Temple's bound for an excited level of H₇⁶⁺ as a piece of the square lattice

Nuclei 1–7, each of charge 1, are fixed in the xy plane at (0,0), (0,1), (1,0), (1,1), (1,2), (2,1) and (2,2), in units of 3. An electron in ℝ³, at distances r₁, …, r₇ from them, has H = −½Δ − 1/r₁ − … − 1/r₇ in atomic units. We enclose the lowest level E that transforms like x+y under D₂h, about the centroid, from a trial function's mean ⟨H⟩ and variance σ².

Bounds are rounded outwards (lower ones down, upper ones up), and gaps come from the printed numbers. Each basis's ⟨H⟩ and Eckart's numerator are rounded up, and ρ and Eckart's denominator down.

The point group D₂h makes the sites within {1,7} and {2,3,5,6} equivalent. The distances, which the sums use unrounded, are
site | to 1 | to 2 | to 3 | to 4 | to 5 | to 6 | to 7 | others' charge/distance, summed
1 | 0 | 3 | 3 | 4.24 | 6.71 | 6.71 | 8.49 | 1.32
2 | 3 | 0 | 4.24 | 3 | 4.24 | 6 | 6.71 | 1.45
4 | 4.24 | 3 | 3 | 0 | 3 | 3 | 4.24 | 1.80

All trial functions below have E's symmetry. If ρ is at most the next level of that symmetry, then ⟨(H−E)(H−ρ)⟩ ≥ 0, so E ≥ ⟨H⟩ − σ²/(ρ − ⟨H⟩) once ⟨H⟩ < ρ. Birman–Schwinger with N Sturmian shells on each of the 7 sites and a bounded tail certifies these floors under the first three such levels:
N | lowest | second | third | time
2 | −4.51 | −4.50 | −3.21 | 20 ms
4 | −2.55 | −2.45 | −1.89 | 10 ms
6 | −2.18 | −1.94 | −1.54 | 30 ms
8 | −2.10 | −1.78 | −1.44 | 70 ms
12 | −2.08 | −1.71 | −1.41 | 0.5 s
16 | −2.069 | −1.694 | −1.398 | 3.4 s
So take ρ = −1.7.

As a first trial function u, add up
8e^(−0.5rᵢ²) + 5e^(−3rᵢ²) for i = 1, and its negative for i = 7;
2e^(−0.1rᵢ²) + 10e^(−0.5rᵢ²) + 6e^(−3rᵢ²) for i = 2,3, and its negative for i = 5,6.
With T = −½Δ and V = T − H, normalized u has ⟨T⟩ = 0.521, ⟨V⟩ = 2.495, ‖Tu‖² = 0.913, 2⟨Tu,Vu⟩ = 3.895 and ⟨V²⟩ = 7.192. So ⟨H⟩ is in [−1.975, −1.974] and σ² = ‖Hu‖² − ⟨H⟩² ≈ 0.913 − 3.895 + 7.192 − 3.897, from unrounded integrals, is at most 0.314, which gives E ≥ −1.975 − 0.314/0.274 ≥ −3.13.

Now give each site Gaussians with exponents 0.01×2.5ʲ, j = 0–32 for s, 0–16 for p, 0–7 for d and 2–5 for f, and keep their combinations of that symmetry; the interval integrals take 15 s. Temple uses the Ritz vector, and Lehmann's bound is Temple's maximized over the basis, which grows in j or in angular momentum, whichever gives the smaller σ². The split is the percentage of σ² within 0.12 of a site, from 0.12 to 1.2, and beyond 1.2 (uncertified).
basis | size | ⟨H⟩ | σ² ≤ | split | Temple | Lehmann | its gap/(−E)
s, j≤4 | 10 | −1.949 | 0.337 | 33/49/18 | −3.31 | −3.17 | 59%
sp, j≤4 | 30 | −2.029 | 0.234 | 40/52/8 | −2.75 | −2.54 | 25%
sp, j≤7 | 48 | −2.062 | 0.158 | 85/12/3 | −2.50 | −2.36 | 14%
sp, j≤11 | 72 | −2.0636 | 0.0355 | 85/4/11 | −2.162 | −2.150 | 4.2%
sp, j≤16 | 102 | −2.0636 | 0.00835 | 39/15/46 | −2.087 | −2.084 | 0.99%
spd, j≤16 | 142 | −2.06552 | 0.00387 | 81/4/15 | −2.0762 | −2.0755 | 0.48%
spd, j≤21 | 152 | −2.06552 | 0.00112 | 33/14/53 | −2.0686 | −2.0680 | 0.12%
spdf, j≤21 | 184 | −2.065718 | 0.000343 | 93/2/5 | −2.06666 | −2.06663 | 0.044%
spdf, j≤26 | 194 | −2.065718 | 5.71×10⁻⁵ | 58/9/33 | −2.06588 | −2.06587 | 0.0074%
spdf, j≤32 | 206 | −2.0657184 | 2.74×10⁻⁵ | 12/19/69 | −2.065794 | −2.065782 | 0.0031%
In the last row Temple's bound is 2.74×10⁻⁵/0.366 ≈ 7.5×10⁻⁵ under ⟨H⟩, and beats the Sturmian floor −2.069.

Raising the top exponent from 2.3×10⁶ to 2.2×10⁸ divides σ² by 6.0 and lifts Temple's bound by 0.00078, while the unrounded ⟨H⟩ moves by less than 10⁻⁹. A missing cusp costs variance in proportion to (charge × ψ)² at the site. The best ψ has |ψ| = 0.18 at {1,7}, |ψ| = 0.22 at {2,3,5,6} and |ψ| < 0.0001 at {4}, which, counting every site, predicts shares of 25%, 75% and <1%; within 0.12 of the sites, the row spdf, j≤21 has 25%, 75% and <1%.

Leaving out some of the 206 functions moves the two unrounded bounds as follows:
left out | ⟨H⟩ rises by | Lehmann falls by
j>11 | 4.8×10⁻⁶ | 0.071
exponents up to 0.025 | 4.6×10⁻⁸ | 3.7×10⁻⁷
p | 0.0023 | 0.019
d | 0.00035 | 0.0026
f | 0.00019 | 0.0014
those on {1,7} | 0.013 | 0.0060
those on {2,3,5,6} | 0.045 | 0.041
those on {4} | 0.00072 | 0.0048

The second level's floor from N = 4, −2.45, is under E itself and can't serve as ρ. With ρ = −1.94 from N = 6, Temple's last gap would be 0.00022 in place of 7.5×10⁻⁵. Lehmann's method with two levels under ρ = −1.4 gives E ≥ −2.065754. Its floor for the second level of this symmetry, with the second Ritz value, puts that level in [−1.685438, −1.685394], which is [0.380280, 0.380360] above E. By Eckart's inequality, at most (⟨H⟩ − E)/(ρ − E) ≤ 3.6×10⁻⁵/0.365 ≤ 9.9×10⁻⁵ of the last Ritz vector's squared norm lies outside the true state. Altogether −2.065754 ≤ E ≤ −2.0657184.